Deep tunnelling of CD₃ in ethaneselenol

The CD₃ group of ethaneselenol (SMILES CC[SeH]), with the dihedral C–C–Se–H near 175°, turns about its C–C bond. In cm⁻¹, on 2π-periodic functions,

H = −3.15 d²/dφ² + V, V = 1149(1 − cos 3φ)/2 − 12(1 − cos 6φ)/2.

V was fitted to MP2/def2-TZVPP energies along a relaxed scan, and F = 3.15 comes from the reduced moment of inertia; the rounded numbers define H.

The ground state, of energy E₀, has period 2π/3. The lowest level whose state gains a phase exp(2πi/3) over that angle lies higher by δ. Bound δ without subtracting two energies. All claims are about this model, not about experiment.

Bounds on E₀, δ and the integrals M and R are rounded outwards (lower ones down, upper ones up), but the tabulated q± and ψ± to the nearest. Ratios, percentages and bounds on δ come from the printed numbers.

Put θ = 3φ, let ψ be the ground state, and write M = ∫ψ² dθ and R = ∫ψ⁻² dθ over one period. Write the other state as fψ, with f(θ + 2π) = exp(2πi/3)f(θ). Then δ = min 28.35∫ψ²|f′|²/∫ψ²|f|². Over any period f changes by √3|f|, so by Cauchy–Schwarz 3|f|² ≤ R∫ψ²|f′|², and δ ≥ 85.05/(MR). Since 4·12 < 1149, V rises all the way from θ = 0 to π, and ψ falls. Now try f = 1 + (exp(2πi/3) − 1)t, with t(θ) = R⁻¹∫₀^θ ψ⁻². It has |f|² = 1 − 3t(1 − t), and ψ²t ≤ θ/R up to π, so ∫ψ²|f|² ≥ M − 3π²/R and δ ≤ 85.05/(MR − 3π²).

A rough E₀ is enough. With c = cos θ, exp(3c) has local energy 307.35 − 489.45c + 267.15c² ≥ 83.1, which is Barta's lower bound. The state cos^12(θ/2) has ⟨c⟩ = 12/13 and energy 28.35·12²/92 + 1149/26 − 12·25/(13·14) ≈ 44.37 + 44.19 − 1.65. So 83.1 ≤ E₀ ≤ 87.

Start at the barrier top with ψ = 1, ψ′ = 0, and follow ψ″ = qψ, q = (V − E₀)/28.35, into the well. By Sturm's comparison a larger q makes ψ larger. On 6 steps of 30°, use q₊ = (max V − 83.1)/28.35 or q₋ = (min V − 87)/28.35, with values of ψ± at each step's end:

θ | V | q₋ | q₊ | ψ₋ | ψ₊
180° to 150° | 1149.0 to 1069.0 | 34.64 | 37.60 | 10.9 | 12.4
150° to 120° | 1069.0 to 852.8 | 27.01 | 34.78 | 177 | 277
120° to 90° | 852.8 to 562.5 | 16.77 | 27.15 | 1710 | 4520
90° to 60° | 562.5 to 278.3 | 6.746 | 16.91 | 8460 | 44100
60° to 30° | 278.3 to 74.0 | −0.4597 | 6.884 | 19500 | 221000
30° to 0° | 74.0 to 0.0 | −3.069 | −0.3221 | held | 519000

The first entries are cosh(5.886π/6) and cosh(6.132π/6). ψ₋ is held constant from the step on which it would turn down, since the true ψ keeps rising. Integrating exactly, M ≤ 2∫ψ₊² ≤ 1.70×10¹¹ and R ≤ 2∫ψ₋⁻² ≤ 0.340, which already proves δ ≥ 1.47×10⁻⁹ cm⁻¹. The table refines the steps, and its starred rows use 86.747 ≤ E₀ ≤ 86.749, from 13 plane waves and a Schur complement.

steps | M | R | δ | upper/lower | time
6 | [6.45×10⁸, 1.70×10¹¹] | [0.326, 0.340] | [1.47×10⁻⁹, 4.05×10⁻⁷] | 280 | 1 ms
20 | [5.41×10⁹, 3.02×10¹⁰] | [0.3264, 0.3286] | [8.57×10⁻⁹, 4.82×10⁻⁸] | 5.6 | 2 ms
100 | [1.04×10¹⁰, 1.61×10¹⁰] | [0.32668, 0.32754] | [1.61×10⁻⁸, 2.51×10⁻⁸] | 1.56 | 8 ms
500 | [1.19×10¹⁰, 1.41×10¹⁰] | [0.32676, 0.32742] | [1.84×10⁻⁸, 2.19×10⁻⁸] | 1.19 | 30 ms
2500 | [1.22×10¹⁰, 1.38×10¹⁰] | [0.32678, 0.32740] | [1.88×10⁻⁸, 2.14×10⁻⁸] | 1.14 | 200 ms
2500* | [1.234×10¹⁰, 1.251×10¹⁰] | [0.3273498, 0.3273598] | [2.076×10⁻⁸, 2.106×10⁻⁸] | 1.014 | 200 ms
20000* | [1.2415×10¹⁰, 1.2437×10¹⁰] | [0.3273540, 0.3273556] | [2.0890×10⁻⁸, 2.0928×10⁻⁸] | 1.0018 | 1.4 s

At 2500 steps the rough E₀ accounts for 89% of ln(upper/lower). In the end E₀ is known to 0.002 cm⁻¹ and δ to 3.8×10⁻¹¹, or 0.18% of itself; subtraction would need both levels to 13 digits (uncertified, it gives 2.0908×10⁻⁸). Half a tunnelling period of the CD₃ group in ethaneselenol is about 0.00080 s. Mathieu's deep-well formula 170.1·√(2/π)·s^(3/4)·exp(−4√s), with s = 1149/28.35 ≈ 40.5291 and the term −12(1 − cos 6φ)/2 ignored, gives 1.90×10⁻⁸, or 0.910 times the lower bound.

Gaps and ratios use the printed bounds unless stated. Intermediate decimals and uncertified values are each rounded from full precision. The final bounds are the row with 20000 steps, and the worked staircase is the first row.